The best shape of cluster for the Hubbard model on the kagome bilayer at n = 1

Spin-½ electrons move on an infinite two-dimensional lattice with sites A, B, C, D, E and F in each cell. Each cell's bonds, with the far end's cell offset in brackets, are of two types:
  α: A–B, A–C, B–C, D–E, D–F, E–F, B–A(1,0), E–D(1,0), C–A(0,1), F–D(0,1), B–C(1,−1), E–F(1,−1), with t = 1
  β (between the layers): A–D, B–E, C–F, with t = 1.5
Each site has five bonds.

  H = −Σ_bonds t T_ij + Σ_sites U d_i,

with T_ij = Σ_σ (c†_iσ c_jσ + h.c.), n_i = n_i↑ + n_i↓ and d_i = n_i↑ n_i↓. Here U = 1. There is n = 1 electron per site, and e is the ground-state energy per site.

Which of these clusters of four sites gives the highest lower bound on e? Sites are named by position, so B10 is site B of cell (1,0).
  (a) A01 B01 D01 C10
  (b) A01 B01 E01 C10
  (c) A00 B00 D00 F00
  (d) A00 B00 C00 D00
  (e) A00 B00 D00 E00

Bounds are rounded outwards (lower ones down, upper ones up). Gaps come from the printed numbers.

Averaging a ground state over the lattice's symmetries keeps its energy and gives equivalent terms equal means. All sites are equivalent. So if a cluster operator h has the same total coefficient, for each type of term, as one cell of H − μ Σ n_i, then 6e − 6μ = ⟨h⟩, which is at least the lowest level λ of h over all sectors of particle number and Sᶻ. Each bound has its own best μ, and a cluster's means refer to a mixture of the lowest states of h with the right density. A cell has twelve α bonds and three β bonds, so with the sites numbered as listed, equal weights are:
cluster | bonds | shape | weight of a bond (α, β) | of a site
(a) | α 12 24, β 13 | path | 6, 3 | 3/2
(b) | α 12 24, β 23 | star | 6, 3 | 3/2
(c) | α 12 34, β 13 | path | 6, 3 | 3/2
(d) | α 12 13 23, β 14 | triangle, one dangling site | 4, 3 | 3/2
(e) | α 12 34, β 13 24 | 4-ring | 6, 3/2 | 3/2

Upper bounds come from trial states. Uncorrelated sites, filled at random so as to minimize just the on-site terms, have energy 0. A Hartree–Fock state with no appreciable local spins and about equal densities on all sites gives e ≤ −1.7747. Separate strips holding 11/15 of the bonds, in matrix-product states of bond dimension 50, give e ≤ −1.5362. A gap is the distance from a lower bound to −1.7747, relative to the energy 1.7747 gained over the uncorrelated sites.

Each bound is at its best μ. N lists the particle numbers in one optimal mixture, with uncertified probabilities.
cluster | equal weights | optimized weights | gap | N | seconds
(a) | −3.7886 | −3.6452 | 105% | 4 | 0.1
(b) | −3.0395 | −2.9614 | 67% | 2 (0.04), 3 (0.22), 4 (0.46), 5 (0.27), 6 (0.01) | 0.1
(c) | −4.0289 | −4.0286 | 127% | 4 | <0.1
(d) | −3.1790 | −2.7006 | 52% | 3 (0.07), 4 (0.87), 5 (0.06) | 0.1
(e) | −3.7582 | −3.7582 | 112% | 4 | <0.1

Cluster (d) is best after optimization, while with equal weights (b) is best. Reweighting helps (d) most, by 0.4784.

The weights of (c), at μ = 0, round to
  h = −12(T_12 + T_34)/2 − 4.5 T_13 + 4.69(d_1 + d_3)/2 + 1.31(d_2 + d_4)/2 − 0.84(n_1 + n_3)/2 + 0.84(n_2 + n_4)/2.
With 0, 1, 2, … electrons the lowest levels are about 0.00, −8.82, −17.08, −20.75, −24.171, −19.25, −14.08, −4.32, 6.00. The proved minimum gives e ≥ −24.1712/6 ≥ −4.0286.

The weights of (b), at μ = 0.5, round to
  h = −12(T_12 + T_24)/2 − 4.5 T_23 + 6 d_2 − 3 n_2.
The levels are about 0.00, −11.22, −20.768, −20.768, −20.768, −20.768, −20.768, −11.22, 0.00. The proved minimum gives e ≥ [−20.7679 + 0.5 × 6]/6 ≥ −2.9614.

For (d), at μ = 1.05, h is the sum over rows of the coefficient times the average of the operators.
operators | equal share | mean at equal shares (uncertified) | optimized coefficient, rounded
T_ij on α bonds, total −12:
  T_12, T_13 | 2/3 | 0.82 | −9.95
  T_23 | 1/3 | 1.68 | −2.05
d_i, total 6:
  d_1 | 1/4 | 0.20 | 6.14
  d_2, d_3 | 1/2 | 0.16 | 0
  d_4 | 1/4 | 0.48 | −0.14
n_i, total −6.3:
  n_1 | 1/4 | 0.92 | −4.12
  n_2, n_3 | 1/2 | 0.84 | −4.08
  n_4 | 1/4 | 1.40 | 1.9
The terms that leave no choice add −4.5 T_14.
The levels are about 0.00, −11.91, −22.497, −22.510, −22.507, −22.497, −22.487, −15.36, −6.60. The proved minimum gives e ≥ [−22.5097 + 1.05 × 6]/6 ≥ −2.7017. A separate certificate, not shown, has less rounded coefficients, and its own minimum over all particle numbers gives −2.7006. Equal weights let ⟨T_23⟩ exceed ⟨T_12⟩ by 0.86, and the optimum brings both to about 0.96.

The gap 0.9259 of (d) splits among the terms of H by the difference of their uncertified means:
term | coefficient per site | mean in the bound | in the best trial state | part of the gap
T_ij on α bonds | −2 | 0.95843 | 0.76236 | 0.3921
T_ij on β bonds | −0.75 | 1.34330 | 0.66669 | 0.5075
d_i | 1 | 0.22381 | 0.25000 | 0.0262
These approximate parts add up to 0.9258.

Two shapes can share H, each adding its own λ. Pairing (d) with (e) gives −2.5390, and pairing it with (a), (b) or (c) gains nothing at this precision.

Result: −2.5390 ≤ e ≤ −1.7747, a gap of 43%. The lower bound comes from pairing (d) with (e), by a separate certificate that is not shown.

With U tripled, the optimized bounds become (a) −3.1935, (b) −2.5383, (c) −3.5806, (d) −2.2899 and (e) −3.3225, so the lead is unchanged.